Effective mass along ∇x from the ground state's density, in a hexagonal lattice with plane group p31m

In the infinite continuum, H = −∇² + (∇²√ρ)/√ρ has ground state √ρ, where

ρ = 1 + 0.2 C₁ + 0.2 C₂ − 0.1 C₃ − 0.08 C₄
C₁ = cos x + cos y + cos(x − y)
C₂ = sin(2x − y) − sin(x − 2y) − sin(x + y)
C₃ = cos 2x + cos 2y + cos(2x − 2y)
C₄ = cos(3x − 2y) + cos(3x − y) + cos(2x − 3y) + cos(2x + y) + cos(x − 3y) + cos(x + 2y)

The coordinates are the phases of the reciprocal basis vectors, in which ∇² = ∂x² + ∂x∂y + ∂y². For small k along ∇x the lowest band is φ|k|². Bound φ = m/m*, which is also a mean-field condensate's superfluid fraction at this density.

Bounds are rounded outwards (lower ones down, upper ones up). Percentages come from the printed numbers.

For periodic u, the state √ρ exp(iκ(x + u)) has energy κ²J, where J = ⟨ρ|∇(x + u)|²⟩ is a mean over the cell. The best u is exact to order κ², so φ = min J. Subdividing the cell proves 0.31 ≤ ρ ≤ 1.89, so φ ≥ 0.31. By Cauchy–Schwarz, any conserved current also gives a lower bound. A uniform one gives φ ≥ 1/⟨1/ρ⟩ ≥ 0.83. At fixed x, ρ averages to 1 + 0.2 cos x − 0.1 cos 2x, so the best u(x) gives the harmonic mean of that, φ ≤ 0.972.

Any u has a residual r = ∇·ρ∇(x + u), and correcting it would lower J by exactly ⟨r (−∇·ρ∇)⁻¹ r⟩. Replacing ρ there by its extremes puts the minimum between J − R/0.31 and J − R/1.89, where R = ⟨r (−∇²)⁻¹ r⟩. These 33 waves are needed, with −∇²f = tf:

wave | t | mean square
f₁ = sin x | 1 | 1/2
f₂ = sin y + sin(x − y) | 1 | 1
f₃ = cos(2x − y) − cos(x + y) | 3 | 1
f₄ = sin 2x | 4 | 1/2
f₅ = sin 2y + sin(2x − 2y) | 4 | 1
f₆ = sin(3x − y) + sin(2x + y) | 7 | 1
f₇ = sin(3x − 2y) + sin(x + 2y) | 7 | 1
f₈ = sin(2x − 3y) − sin(x − 3y) | 7 | 1
f₉ = cos y − cos(x − y) | 1 | 1
f₁₀ = sin(2x − y) + sin(x + y) | 3 | 1
f₁₁ = cos 2y − cos(2x − 2y) | 4 | 1
f₁₂ = cos(3x − y) − cos(2x + y) | 7 | 1
f₁₃ = cos(3x − 2y) − cos(x + 2y) | 7 | 1
f₁₄ = cos(2x − 3y) − cos(x − 3y) | 7 | 1
f₁₅ = sin 3x | 9 | 1/2
f₁₆ = sin 3y + sin(3x − 3y) | 9 | 1
f₁₇ = sin(4x − 2y) + sin(2x + 2y) | 12 | 1
f₁₈ = cos(4x − y) − cos(3x + y) | 13 | 1
f₁₉ = sin(4x − y) + sin(3x + y) | 13 | 1
f₂₀ = cos(4x − 3y) − cos(x + 3y) | 13 | 1
f₂₁ = sin(4x − 3y) + sin(x + 3y) | 13 | 1
f₂₂ = cos(3x − 4y) − cos(x − 4y) | 13 | 1
f₂₃ = sin(3x − 4y) − sin(x − 4y) | 13 | 1
f₂₄ = cos 4y − cos(4x − 4y) | 16 | 1
f₂₅ = sin 4y + sin(4x − 4y) | 16 | 1
f₂₆ = cos(5x − 2y) − cos(3x + 2y) | 19 | 1
f₂₇ = cos(5x − 3y) − cos(2x + 3y) | 19 | 1
f₂₈ = sin(5x − 3y) + sin(2x + 3y) | 19 | 1
f₂₉ = sin(5x − y) + sin(4x + y) | 21 | 1
f₃₀ = sin(5x − 4y) + sin(x + 4y) | 21 | 1
f₃₁ = sin 5x | 25 | 1/2
f₃₂ = sin(6x − 3y) + sin(3x + 3y) | 27 | 1
f₃₃ = sin(6x − 2y) + sin(4x + 2y) | 28 | 1

∇x·∇C₁ = −f₁ − 0.5 f₂, ∇x·∇C₂ = 1.5 f₃, ∇x·∇C₃ = −2 f₄ − f₅ and ∇x·∇C₄ = −2.5 f₆ − 2 f₇ − 0.5 f₈. So u = 0 has r = −0.2 f₁ − 0.1 f₂ + 0.3 f₃ + 0.2 f₄ + 0.1 f₅ + 0.2 f₆ + 0.16 f₇ + 0.04 f₈ and R = 0.2²×(1/2)/1 + 0.1²×1/1 + 0.3²×1/3 + 0.2²×(1/2)/4 + 0.1²×1/4 + 0.2²×1/7 + 0.16²×1/7 + 0.04²×1/7 ≈ 0.07710, giving 0.751 ≤ φ ≤ 0.960, which gains nothing from below. Next vary u in f₁, f₂, f₃ and f₆.

−∇·(C₁∇f₁) = (1/4) f₂ + f₄ + (3/4) f₁₀
−∇·(C₂∇f₁) = (1/4) f₉ − (1/2) f₁₁ − (5/4) f₁₂
−∇·(C₃∇f₁) = (1/2) f₁ + f₇ + (3/2) f₁₅
−∇·(C₄∇f₁) = (1/2) f₅ + (1/4) f₈ + (3/4) f₁₀ + (3/4) f₁₆ + (3/2) f₁₇ + (7/4) f₁₉
−∇·(C₁∇f₂) = (1/2) f₁ − (1/4) f₂ + f₅ + (3/4) f₁₀
−∇·(C₂∇f₂) = (1/4) f₉ − (1/2) f₁₁ − (5/4) f₁₃ + (5/4) f₁₄
−∇·(C₃∇f₂) = (1/2) f₂ + f₆ − f₈ + (3/2) f₁₆
−∇·(C₄∇f₂) = f₄ − (1/2) f₅ + (1/4) f₆ − (1/4) f₇ + (3/4) f₁₀ + (3/2) f₁₅ − (3/4) f₁₆ + (3/2) f₁₇ + (7/4) f₂₁ + (7/4) f₂₃
−∇·(C₁∇f₃) = −(3/4) f₉ − (3/2) f₁₁ + (9/4) f₁₂ + (9/4) f₁₃
−∇·(C₂∇f₃) = (3/4) f₁₀ − (9/2) f₁₅ − (9/4) f₁₆ + 3 f₁₇
−∇·(C₃∇f₃) = −(3/2) f₁₂ + (3/2) f₁₄ + 3 f₁₈ + 3 f₂₀
−∇·(C₄∇f₃) = (3/4) f₉ − (3/4) f₁₃ − (3/4) f₁₄ − (9/4) f₁₈ + (9/4) f₂₂ − 3 f₂₄ + (15/4) f₂₆ + (15/4) f₂₇
−∇·(C₁∇f₆) = 5 f₄ + (13/4) f₇ + (9/4) f₁₀ + (15/2) f₁₅ + (9/2) f₁₇ + (19/4) f₁₉
−∇·(C₂∇f₆) = 2 f₁₁ + (11/4) f₁₂ + (17/4) f₂₀ − (23/4) f₂₆
−∇·(C₃∇f₆) = f₂ + (3/2) f₁₀ + 3 f₁₆ + 4 f₁₉ + (11/2) f₂₈ + 6 f₂₉
−∇·(C₄∇f₆) = (1/4) f₂ + (7/4) f₇ + (7/4) f₈ + 3 f₁₇ + 4 f₂₅ + (21/4) f₂₉ + (21/4) f₃₀ + (25/2) f₃₁ + (27/4) f₃₂ + 7 f₃₃

With coefficients c₁, c₂, c₃ and c₆, J = 1 + 0.2 c₁ + 0.2 c₂ − 0.6 c₃ − 0.4 c₆ + 0.475 c₁² + 0.1 c₁c₂ + 0.9 c₂² − 0.24 c₂c₆ + 3 c₃² + 7 c₆². Near its minimum, u = −0.2 f₁ − 0.1 f₂ + 0.1 f₃ + 0.03 f₆ has J ≈ 0.9350 and
r = 0.0036 f₂ + 0.202 f₄ + 0.116 f₅ − 0.022 f₆ + 0.1267 f₇ + 0.0502 f₈ + 0.036 f₉ + 0.003 f₁₀ − 0.012 f₁₁ − 0.1265 f₁₂ − 0.076 f₁₃ + 0.034 f₁₄ + 0.003 f₁₅ + 0.033 f₁₆ − 0.1158 f₁₇ + 0.012 f₁₈ − 0.0445 f₁₉ + 0.0045 f₂₀ − 0.014 f₂₁ + 0.018 f₂₂ − 0.014 f₂₃ − 0.024 f₂₄ + 0.0096 f₂₅ + 0.0645 f₂₆ + 0.03 f₂₇ + 0.0165 f₂₈ + 0.0306 f₂₉ + 0.0126 f₃₀ + 0.03 f₃₁ + 0.0162 f₃₂ + 0.0168 f₃₃.
Then R ≈ 0.0177 (its largest parts being 29% from f₄, 19% from f₅ and 13% from f₇), so 0.877 ≤ φ ≤ 0.926. The best u has the symmetry of ∇x·∇ρ, and all such waves up to a cutoff give:

symmetrized waves in u | J ≤ | φ ≥ | φ ≤ | width/(1 − φ) | time
14 with t ≤ 7 | 0.9184 | 0.9097 | 0.9169 | 8.5% | 1 ms
34 with t ≤ 19 | 0.9157 | 0.9140 | 0.9154 | 1.6% | 9 ms
78 with t ≤ 43 | 0.915052 | 0.914951 | 0.915036 | 0.10% | 2 ms
175 with t ≤ 97 | 0.9150123 | 0.9150110 | 0.9150121 | 0.0013% | 11 ms

So 1.0928817 ≤ m*/m ≤ 1.0928831. Second order in ρ − 1 gives 1 − 0.07710, which is provably too high, by about 9.3% of 1 − φ.

Changing the modulation gives:

ρ | second order | certified φ
1 + 0.1 C₁ + 0.1 C₂ − 0.05 C₃ − 0.04 C₄ | 0.9807 | [0.9804, 0.9805]
1 − 0.1 C₁ − 0.1 C₂ + 0.05 C₃ + 0.04 C₄ | 0.9807 | [0.9799, 0.9800]
1 + 0.2 C₂ − 0.1 C₃ − 0.08 C₄ | 0.9529 | [0.9493, 0.9494]
1 + 0.2 C₁ − 0.1 C₃ − 0.08 C₄ | 0.9529 | [0.9525, 0.9526]
1 + 0.2 C₁ + 0.2 C₂ − 0.08 C₄ | 0.9304 | [0.9246, 0.9247]
1 + 0.2 C₁ + 0.2 C₂ − 0.1 C₃ | 0.9325 | [0.9221, 0.9222]